Closed walks for free fermions on a graph of eight sites and ten bonds

Each site has one fermion mode, and the number of particles is free. Enclose the lowest eigenvalue E₀ of
  (a) H = (−c₁†c₂ − c₂†c₃ − c₂†c₄ − c₂†c₅ − c₃†c₄ − c₃†c₅ − c₃†c₆ − c₄†c₅ − c₄†c₇ − c₅†c₈ + h.c.) + 2c₂†c₂ + 2c₃†c₃ + 2c₄†c₄ + 2c₅†c₅
  (b) H = (−c₁†c₂ − c₂†c₃ − c₂†c₄ − c₂†c₅ − c₃†c₄ − c₃†c₅ − c₃†c₆ − c₄†c₅ − c₄†c₇ − c₅†c₈ + h.c.) + c₁†c₁ + c₂†c₂ + c₃†c₃ + c₄†c₄ + c₅†c₅ + c₆†c₆ + c₇†c₇ + c₈†c₈
  (c) H = (−c₁†c₂ − c₂†c₃ − c₂†c₄ − c₂†c₅ − c₃†c₄ − c₃†c₅ − c₃†c₆ − c₄†c₅ − c₄†c₇ − c₅†c₈ + h.c.) − c₁†c₁ + c₂†c₂ + c₃†c₃ + c₄†c₄ + c₅†c₅ − c₆†c₆ − c₇†c₇ − c₈†c₈

Bounds, including intermediate ones, are rounded outwards (lower ones down, upper ones up). Percentages come from the rounded numbers as printed.

(a) Let T be the one-particle matrix. Filling its negative levels gives E₀ = (tr T − S)/2, with S = tr |T|. S is bounded through the traces of powers of T, which are sums over closed walks. Here tr T = 8. Applied to each site's unit vector, T, T² and T³ give
  site 1 (and 6, 7, 8, in another order): (0, −1, 0, 0, 0, 0, 0, 0), (1, −2, 1, 1, 1, 0, 0, 0), (2, −8, 2, 2, 2, −1, −1, −1)
  site 2 (and 3, 4, 5): (−1, 2, −1, −1, −1, 0, 0, 0), (−2, 8, −2, −2, −2, 1, 1, 1), (−8, 24, −9, −9, −9, 2, 2, 2)
Their squared norms add up to tr T² = 4 + 4·8 = 36, tr T⁴ = 4·8 + 4·83 = 364 and tr T⁶ = 4·83 + 4·895 = 3912. By Hölder's inequality, √((tr T²)³/tr T⁴) ≤ S ≤ √(n tr T²) for n sites. That is √(36³/364) ≤ S ≤ √(8·36), or 11.3214 ≤ S ≤ 16.9706.

By the rows' sums of absolute values, every level has a size x between 0 and 6. Sum over the levels a polynomial that is nonnegative there, and whose only odd power is x:
  (x − 2)²(6 − x)(x + 10) = −x⁴ + 72x² − 256x + 240, so S ≤ (−364 + 72·36 + 240·8)/256 = 1037/64 ≤ 16.2032
  (2x² − 8x + 5)²(2x² + 16x + 37) = 8x⁶ − 196x⁴ + 1878x² − 2560x + 925, so S ≤ (8·3912 − 196·364 + 1878·36 + 925·8)/2560 = 437/32 ≤ 13.6563
  x(x − 3)²(6 − x)(2x² + 24x + 81) = −2x⁶ + 117x⁴ − 2349x² + 4374x, so S ≥ (2·3912 − 117·364 + 2349·36)/4374 = 8300/729 ≥ 11.3854
Finally, E₀ = (8 − S)/2.

Hence −2.8282 ≤ E₀ ≤ −1.6927, a gap of 20% of the upper bound's depth below the spectrum's mean (at 4). Numerically (uncertified) E₀ ≈ −2.5264, so the upper bound has 73% of the slack.

(b) Here tr T = 8. Applied to each site's unit vector, T, T² and T³ give
  site 1 (and 6, 7, 8): (1, −1, 0, 0, 0, 0, 0, 0), (2, −2, 1, 1, 1, 0, 0, 0), (4, −7, 1, 1, 1, −1, −1, −1)
  site 2 (and 3, 4, 5): (−1, 1, −1, −1, −1, 0, 0, 0), (−2, 5, 0, 0, 0, 1, 1, 1), (−7, 7, −6, −6, −6, 1, 1, 1)
So tr T² = 4·2 + 4·5 = 28, tr T⁴ = 4·11 + 4·32 = 172 and tr T⁶ = 4·71 + 4·209 = 1120. By Hölder's inequality, √(28³/172) ≤ S ≤ √(8·28), or 11.2972 ≤ S ≤ 14.9667.

Now x ≤ 5:
  (x − 2)²(5 − x)(x + 9) = −x⁴ + 57x² − 196x + 180, so S ≤ (−172 + 57·28 + 180·8)/196 = 716/49 ≤ 14.6123
  (2x² − 6x + 3)²(2x² + 12x + 21) = 8x⁶ − 108x⁴ + 594x² − 648x + 189, so S ≤ (8·1120 − 108·172 + 594·28 + 189·8)/648 = 1066/81 ≤ 13.1605
  x(2x − 5)²(5 − x)(8x² + 80x + 225) = −32x⁶ + 1300x⁴ − 18125x² + 28125x, so S ≥ (32·1120 − 1300·172 + 18125·28)/28125 ≥ 11.3685
Finally, E₀ = (8 − S)/2.

Hence −2.5803 ≤ E₀ ≤ −1.6842, a gap of 16% of the upper bound's depth below the spectrum's mean (at 4). Numerically E₀ ≈ −2.3028, so the upper bound has 69% of the slack.

(c) Here tr T = 0. Applied to each site's unit vector, T, T² and T³ give
  site 1 (and 6, 7, 8): (−1, −1, 0, 0, 0, 0, 0, 0), (2, 0, 1, 1, 1, 0, 0, 0), (−2, −5, −1, −1, −1, −1, −1, −1)
  site 2 (and 3, 4, 5): (−1, 1, −1, −1, −1, 0, 0, 0), (0, 5, 0, 0, 0, 1, 1, 1), (−5, 5, −6, −6, −6, −1, −1, −1)
So tr T² = 4·2 + 4·5 = 28, tr T⁴ = 4·7 + 4·28 = 140 and tr T⁶ = 4·35 + 4·161 = 784. By Hölder's inequality, √(28³/140) ≤ S ≤ √(8·28), or 12.5219 ≤ S ≤ 14.9667.

Now x ≤ 5:
  (x − 2)²(5 − x)(x + 9) = −x⁴ + 57x² − 196x + 180, so S ≤ (−140 + 57·28 + 180·8)/196 = 724/49 ≤ 14.7756
  (2x² − 8x + 7)²(2x² + 16x + 39) = 8x⁶ − 172x⁴ + 1894x² − 3584x + 1911, so S ≤ (8·784 − 172·140 + 1894·28 + 1911·8)/3584 = 451/32 ≤ 14.0938
Finally, E₀ = −S/2.

Hence −7.0469 ≤ E₀ ≤ −6.2609, a gap of 13% of the upper bound's depth below the spectrum's mean (at 0). Numerically E₀ ≈ −6.9083, so the upper bound has 82% of the slack.